Density-matrix bounds for C₃H₃NO (SMILES O=C=NC=C) as it twists about C2–C3, (6e, 6o)

The model geometry is planar Cs, with these bond lengths in Å: C1–O 1.16; C1–N 1.19; C2–N 1.37; C2–C3 1.33; C2–H1 1.08; C3–H2 1.08; C3–H3 1.07. Angles: N–C2–C3 125°, C1–N–C2 147°, O–C1–N 169°, H1–C2–C3 123°, H2–C3–C2 122°, H3–C3–C2 121°. Dihedrals: C1–N–C2–C3 0°, O–C1–N–C2 180°, N–C2–C3–H2 0°. From there the two halves turn rigidly about C2–C3, until the dihedral N–C2–C3–H2 is θ = 0°, 20°, 40°, 55°, 70°, 80° and 90°. At each point H is the Coulomb Hamiltonian of 6 electrons in the 6 natural orbitals of a singlet CASSCF/6-31G solution, with 15 inner orbitals kept full. This finite model is defined by its integrals in double precision, and its lower bounds say nothing about the continuum.

Orbitals at 0° (main atomic weights):
1: π(C–N); N 2p 66%, O 2p 12%
2: mixed; N 2p 67%, O 2p 13%
3: π(C2–C3); C3 2p 50%, C2 2p 41%
4: π*(C2–C3); C3 2p 49%, C2 2p 46%
5: in-plane π*(C1–O, C1–N); C1 2p 50%, N 2p 22%
6: π*(C1–O, C1–N); C1 2p 50%, N 2p 27%

E(θ) is H's lowest singlet eigenvalue, in millihartree (mEh) from −244.507 hartree. The correlation energy will mean its depth below the restricted Hartree–Fock solution of H that is reached from Φ, the closed-shell determinant of these orbitals with most weight in that state. How do the lower bounds hold up along this path, and do MP2 or coupled cluster fall below them?

Energy bounds are rounded outwards (lower ones down, upper ones up), and MP2, CCSD and CCSD(T) energies towards E. The bounds' gaps, and the percentages that follow, come from the printed numbers.

⟨H⟩ is linear in the one- and two-electron density matrices (the moments), so its minimum under conditions that every state obeys is a lower bound, here certified in interval arithmetic. The minimizing moments are called the optimum. With annihilators a, occupations n = a†a and their total N, ⟨B†B⟩ ≥ 0 for any linear combination B of monomials aa (D), a†a† (Q) or a†a (G). For aaa (T1) or a†aa (T2), the three-electron terms cancel in ⟨B†B + BB†⟩ ≥ 0. The moments are spin-invariant, and obey the sum rules ⟨X(N − 6)⟩ = ⟨XS_z⟩ = 0 for X = 1 or a†a.

Full CI gives the trial state Ψ, which is numerically exact, so the gaps below are the lower bounds' own slack.
θ | natural occupations | weight of Φ | correlation energy | E ≤
0° | 1.96 1.96 1.90 0.09 0.04 0.04 | 0.91 | 94.4 | −95.345
20° | 1.96 1.96 1.90 0.10 0.04 0.04 | 0.91 | 95.0 | −87.217
40° | 1.96 1.96 1.87 0.12 0.04 0.04 | 0.90 | 97.4 | −63.366
55° | 1.96 1.96 1.83 0.17 0.05 0.04 | 0.88 | 101 | −36.468
70° | 1.96 1.96 1.70 0.29 0.05 0.04 | 0.82 | 111 | −5.040
80° | 1.96 1.96 1.47 0.53 0.05 0.04 | 0.70 | 126 | 13.804
90° | 1.96 1.96 1.00 1.00 0.05 0.04 | 0.06 | 163 | 22.241
At 90°, Φ's low weight depends on the choice of orbitals: Ψ's leading configuration has two open shells, and mixing those gives a closed-shell determinant with at least half that configuration's weight.

Lower bounds, with each gap as a share of the correlation energy:
θ | DQ | DQG | DQG+T1 | DQG+T1+T2
0° | −357 (277%) | −99.34 (4.2%) | −96.997 (1.8%) | −95.799 (0.48%)
20° | −352 (279%) | −91.32 (4.3%) | −88.880 (1.8%) | −87.672 (0.48%)
40° | −344 (288%) | −67.81 (4.6%) | −65.076 (1.8%) | −63.826 (0.47%)
55° | −347 (307%) | −41.41 (4.9%) | −38.249 (1.8%) | −36.941 (0.47%)
70° | −354 (314%) | −10.80 (5.2%) | −6.958 (1.7%) | −5.548 (0.46%)
80° | −357 (294%) | 7.36 (5.1%) | 11.76 (1.6%) | 13.249 (0.44%)
90° | −358 (233%) | 15.42 (4.2%) | 20.19 (1.3%) | 21.657 (0.36%)
mean seconds | 0.1 | 0.2 | 0.4 | 2.2

Next is the DQG optimum, uncertified. An eigenvalue is the least value of a condition's mean square over B with coefficients of norm 1 (– if above −10⁻⁵).
θ | DQG gap | largest difference from Ψ's occupations | T1 eigenvalue | T2 eigenvalue | gap closed by T1
0° | 3.995 | 0.0051 | −0.0074 | −0.016 | 59%
20° | 4.103 | 0.0052 | −0.0077 | −0.016 | 59%
40° | 4.444 | 0.0058 | −0.0086 | −0.017 | 62%
55° | 4.942 | 0.0068 | −0.0093 | −0.017 | 64%
70° | 5.76 | 0.0091 | −0.011 | −0.016 | 67%
80° | 6.444 | 0.0085 | −0.014 | −0.019 | 68%
90° | 6.821 | 0.0074 | −0.015 | −0.022 | 70%

At 0°, Ψ has the leading weights |222000⟩ 0.912, |220200⟩ 0.042, |112011⟩ 0.015 (digits are occupations of that point's natural orbitals, in order). The DQG optimum violates T2, for example on orbitals 1 [π(C–N)], 3 [π(C2–C3)], 4 [π*(C2–C3)] and 6 [π*(C1–O, C1–N)]. Take B₁ = a†₃↑a₄↑a₁↑ and B₂ = a†₄↓a₆↓a₄↑ (braces are anticommutators).
rounded mean of | Ψ | DQG
{B₁†, B₁} = n₁↑(1−n₃↑)n₄↑ + (1−n₁↑)n₃↑(1−n₄↑) = n₃↑ − n₁↑n₃↑ + n₁↑n₄↑ − n₃↑n₄↑ | 0.0610 | 0.0522
{B₂†, B₂} = n₄↑(1−n₄↓)n₆↓ + (1−n₄↑)n₄↓(1−n₆↓) | 0.0012 | −0.0001
{B₁†, B₂} = −[n₄↑ + (1−n₄↑)]a†₁↑a†₄↓a₆↓a₃↑ = −a†₁↑a†₄↓a₆↓a₃↑ | 0.0052 | 0.0115
The last column's −0.0001 for B₂ is already impossible, and the cross term makes it worse. For B = B₁ − 3B₂, ⟨B†B + BB†⟩ = 0.0522 − 9×0.0001 − 6×0.0115 = −0.0177, against 0.0406 in Ψ. Alone, this 2×2 block gives E ≥ −99.20, closing 3.5% of the gap.

That optimum also violates T1, for example on orbitals 1 [π(C–N)], 3 [π(C2–C3)], 4 [π*(C2–C3)] and 6 [π*(C1–O, C1–N)]. Take B₁ = a₆↑a₃↓a₃↑ and B₂ = a₄↓a₃↑a₁↑.
rounded mean of | Ψ | DQG
{B₁†, B₁} = n₃↑n₃↓n₆↑ + (1−n₃↑)(1−n₃↓)(1−n₆↑) = 1 − n₃↑ − n₃↓ − n₆↑ + n₃↑n₃↓ + n₃↑n₆↑ + n₃↓n₆↑ | 0.0590 | 0.0511
{B₂†, B₂} = n₁↑n₃↑n₄↓ + (1−n₁↑)(1−n₃↑)(1−n₄↓) | 0.0008 | 0.0003
{B₁†, B₂} = −[n₃↑ + (1−n₃↑)]a†₃↓a†₆↑a₄↓a₁↑ = −a†₃↓a†₆↑a₄↓a₁↑ | −0.0055 | −0.0104
In the last column the cross term's size exceeds the Cauchy–Schwarz limit √(0.0511×0.0003) = 0.0039. For B = B₁ + 4B₂, ⟨B†B + BB†⟩ = 0.0511 + 16×0.0003 − 8×0.0104 = −0.0273, against 0.0278 in Ψ. Alone, this 2×2 block gives E ≥ −99.25, closing 2.3% of the gap.

At 90°, where the DQG gap is largest in mEh, Ψ has the leading weights |221100⟩ 0.831, |222000⟩ 0.061, |220200⟩ 0.060. The DQG optimum violates T2, for example on orbitals 1 [π(C–N)], 3 [C3 2p], 4 [nonbonding] and 5 [π*(C1–O, C1–N)]. Take B₁ = a†₁↓a₄↑a₃↓ and B₂ = a†₅↑a₄↑a₃↑.
rounded mean of | Ψ | DQG
{B₁†, B₁} = (1−n₁↓)n₃↓n₄↑ + n₁↓(1−n₃↓)(1−n₄↑) = n₁↓ − n₁↓n₃↓ − n₁↓n₄↑ + n₃↓n₄↑ | 0.434 | 0.436
{B₂†, B₂} = n₃↑n₄↑(1−n₅↑) + (1−n₃↑)(1−n₄↑)n₅↑ | 0.006 | 0.000
{B₁†, B₂} = [n₄↑ + (1−n₄↑)]a†₃↓a†₅↑a₃↑a₁↓ = a†₃↓a†₅↑a₃↑a₁↓ | 0.031 | 0.046
In the last column B₂ has a mean square of about zero, which by Cauchy–Schwarz leaves no room for such a cross term. For B = B₁ − 6B₂, ⟨B†B + BB†⟩ = 0.436 + 36×0.000 − 12×0.046 = −0.116, against 0.278 in Ψ. Alone, this 2×2 block gives E ≥ 15.77, closing 5.1% of the gap.

That optimum also violates T1, for example on orbitals 1 [π(C–N)], 3 [C3 2p], 4 [nonbonding] and 5 [π*(C1–O, C1–N)]. Take B₁ = a₅↑a₄↑a₃↓ and B₂ = a₄↑a₃↑a₁↓.
rounded mean of | Ψ | DQG
{B₁†, B₁} = n₃↓n₄↑n₅↑ + (1−n₃↓)(1−n₄↑)(1−n₅↑) = 1 − n₃↓ − n₄↑ − n₅↑ + n₃↓n₄↑ + n₃↓n₅↑ + n₄↑n₅↑ | 0.435 | 0.436
{B₂†, B₂} = n₁↓n₃↑n₄↑ + (1−n₁↓)(1−n₃↑)(1−n₄↑) | 0.005 | 0.000
{B₁†, B₂} = −[n₄↑ + (1−n₄↑)]a†₃↓a†₅↑a₃↑a₁↓ = −a†₃↓a†₅↑a₃↑a₁↓ | −0.031 | −0.046
In the last column B₂ has a mean square of about zero, which by Cauchy–Schwarz leaves no room for such a cross term. For B = B₁ + 6B₂, ⟨B†B + BB†⟩ = 0.436 + 36×0.000 − 12×0.046 = −0.116, against 0.243 in Ψ. Alone, this 2×2 block gives E ≥ 15.64, closing 3.2% of the gap.

MP2, CCSD (iterated from the CISD amplitudes) and CCSD(T) are floating-point values for the same H, on the restricted Hartree–Fock solution that Φ relaxes to. A value below a lower bound is marked with the first rung that shows it. A ? means that the printed bounds do not decide. Unmarked values lie above E.
θ | HOMO–LUMO gap (hartree) | MP2 | CCSD | CCSD(T)
0° | 0.55 | −73.6 | −93.89 | −94.97
20° | 0.54 | −64.7 | −85.75 | −86.84
40° | 0.50 | −38.3 | −61.85 | −63.00
55° | 0.46 | −7.1 | −34.85 | −36.12
70° | 0.39 | 34.5 | −3.18 | −4.80
80° | 0.34 | 69.4 | 16.0 | 13.655 ?
90° | 0.29 | 114.3 | 25.2 | 19.7 < DQG+T1
CCSD(T) is below this H's exact energy at 90°, by at least 21.657 − 19.7 = 1.957 mEh (1.2% of the correlation energy).

One point's lower bound and another's upper bound enclose E(90°) − E(0°), which the trial energies put at 117.586.
conditions | at least | at most | width over that
DQG | 15.42 − (−95.345) = 110.765 | 22.241 − (−99.34) = 121.581 | 9.2%
DQG+T1 | 20.19 − (−95.345) = 115.535 | 22.241 − (−96.997) = 119.238 | 3.1%
DQG+T1+T2 | 21.657 − (−95.345) = 117.002 | 22.241 − (−95.799) = 118.04 | 0.88%
DQG proves that 0° is the lowest of these points in this orbital space, whereas DQ cannot rule out 20°, 40°, 55°, 70°, 80° or 90°.